The Si1–Si2 midpoint density in disilane from energy bounds alone

Disilane, H₆Si₂, has the SMILES [SiH3][SiH3], whose order numbers its heavy atoms. The conformer taken has these (x, y, z) in Å and their images under x → −x and (y, z) → (−y, −z): Si1 (0, 0, −1.13), H on Si1 (1.20, 0.69, −1.65), H on Si1 (0, −1.39, −1.65). Ĥ is the Coulomb Hamiltonian of 10 electrons (24 more are frozen) in 9 orbitals: 2au² 6bu² 2bg² 6ag² 7ag² of Hartree–Fock (RHF) in cc-pVDZ, and the span of their 4 most occupied MP2 natural virtuals. Its rounded integrals define a finite-basis problem, not the continuum one. Energies are in mEh, with totals counted from E(RHF) = −581.336 Eh. The Fock levels are 2au −503 (59% on H), 6bu −502 (59% on H), 2bg −471 (68% on H), 6ag −470 (68% on H), 7ag −413, 7bu 247, 3au 248, 8ag 364 and 8bu 379. Percentages are uncertified weights of orbitals on atoms (all H together) and, below, of vectors in excitations i → a of the RHF determinant (only the largest are listed).

ψ is the lowest of 1374 ¹Ag states (in C₂h), and A is the Si1–Si2 midpoint density, the density of all electrons halfway between those nuclei (in a₀⁻³). Operators are projected on these states. Enclose ⟨A⟩ in ψ from the concavity of the lowest energy of Ĥ + λA, using a sharp floor under the second level and these trial states, found anew at each λ in fixed orbitals: Ritz vectors in the Hartree–Fock determinant's Krylov spaces. Bounds are rounded outwards. Widths are taken from the printed bounds; other table entries, intermediate steps and diagnostics use unrounded values.

As exceptions, the worked example's bounds on ⟨A⟩, its δ, each λ* and ratios quoted in the text come from the printed numbers. The Ritz bound U is rounded up, and Temple's L down.

The RHF value is 0.11. A's spectrum lies between A₋ = 0.027 and A₊ = 0.146. With ψ as a trial state, the lowest ¹Ag level of Ĥ + λ(A − 0.11) obeys E₀(λ) ≤ E₀(0) + λ(⟨A⟩ − 0.11). So ⟨A⟩ is enclosed by a Ritz bound U ≥ E₀(0) and Temple's L = E − σ²/(β − E) ≤ E₀(±λ), where E and σ are a trial state's mean energy and spread. β is the second level (at λ = 0, 62% 6bu → 7bu) rounded down, and is proved by an untimed Cholesky factorization after lifting the lowest state. λ is in mEh per a₀⁻³.

Krylov 4 (4 functions) has U = −23.813. At λ = 200, L = −24.1964 − 11.073²/(481 + 24.1964) ≈ −24.440, so ⟨A⟩ ≥ 0.11 + (−24.440 + 23.813)/200 ≈ 0.1068. At λ = −200, L = −23.6338 − 8.6752²/(483 + 23.6338) ≈ −23.783, so ⟨A⟩ ≤ 0.11 + (−23.813 + 23.783)/200 ≈ 0.1099.
λ | E | σ | β | L | ⟨A⟩
−1000 | −24.829 | 8.96 | 485 | −24.987 | ≤ 0.1112
−500 | −23.730 | 7.80 | 484 | −23.850 | ≤ 0.1101
−200 | −23.634 | 8.68 | 483 | −23.783 | ≤ 0.1099
−100 | −23.699 | 9.19 | 483 | −23.866 | ≤ 0.1106
−50 | −23.750 | 9.48 | 483 | −23.928 | ≤ 0.1123
0 | −23.814 | 9.78 | 482 | −24.003 | –
50 | −23.890 | 10.1 | 482 | −24.092 | ≥ 0.1044
100 | −23.979 | 10.4 | 482 | −24.194 | ≥ 0.1061
200 | −24.196 | 11.1 | 481 | −24.440 | ≥ 0.1068
500 | −25.162 | 13.1 | 476 | −25.504 | ≥ 0.1066
1000 | −27.854 | 16.1 | 467 | −28.379 | ≥ 0.1054

Summed over excited states, the uncertified curvature −E₀″(0) is χ = 2×0.00693²/507 (62% 6bu → 7bu) + 2×0.0244²/508 (46% 2au → 3au) + 2×0.0263²/591 (54% 7ag → 8ag) + 2×0.00782²/827 (41% 7ag² → 3au²) + … ≈ 5.15×10⁻⁶. If the uncertainty δ = U − L(0) = 0.190 and χ stayed constant, ±λ would give a width of 2δ/λ + χλ, which is least, 0.0028, at λ* = √(0.380/(5.15×10⁻⁶)) ≈ 270. Of the actual 0.0031, rounding aside, about 40% comes from the errors of L, 35% from curvature and the rest from the error of U. Upper bounds E cannot replace L: doing so at λ = ±20 would claim [0.108548, 0.108649], and miss the true 0.108507.

For each trial space, trying round λ in a range set by λ*, the excitation gap and A's spread, and with the width in units of 0.00175, the distance from RHF's 0.11026 to the uncertified true 0.10851:
trial | dimension | ms each | δ | λ* | best λ tried | lower | upper | width
RHF | 1 | <0.1 | 57 | 4700 | ±5000 | 0.073 | 0.140 | 38
Krylov 2 | 2 | 3 | 3.1 | 1100 | ±1000 | 0.101 | 0.115 | 8.0
Krylov 4 | 4 | 5 | 0.19 | 270 | ±200 | 0.1068 | 0.1099 | 1.8
Krylov 6 | 6 | 6 | 0.019 | 86 | ±100 | 0.10803 | 0.10895 | 0.53
Krylov 8 | 8 | 8 | 0.00098 | 20 | ±20 | 0.10840 | 0.10861 | 0.12

From Krylov 4 to Krylov 8, δ shrinks 190-fold and the width 15-fold. The RHF value, 0.110257, is first excluded by Krylov 4, and Krylov 8 proves that correlation in this space lowers ⟨A⟩ by 0.00164 to 0.00186 a₀⁻³. Of the uncertified shift, −0.00175, changes of occupation (chiefly 7ag −0.018, 7bu +0.014, 3au +0.014, 8ag +0.009 and 8bu +0.007) supply −0.00057. The other −0.00118 is off-diagonal, A_pq times the density matrix, with its largest term from 7ag–8ag (2×0.0271×(−0.0217) ≈ −0.0012).

Varying Si1–Si2 (moving its two sides rigidly), with new orbitals, Krylov 8 gives:
Si1–Si2 | RHF value | β − U | δ | λ | lower | upper
2.00 Å | 0.1445 | 500 | 0.0013 | ±20 | 0.14234 | 0.14262
2.26 Å | 0.1103 | 506 | 0.00098 | ±20 | 0.10840 | 0.10861
2.60 Å | 0.0735 | 484 | 0.0015 | ±50 | 0.07211 | 0.07231

So ⟨A⟩ falls at each step from 2.00 Å to 2.60 Å.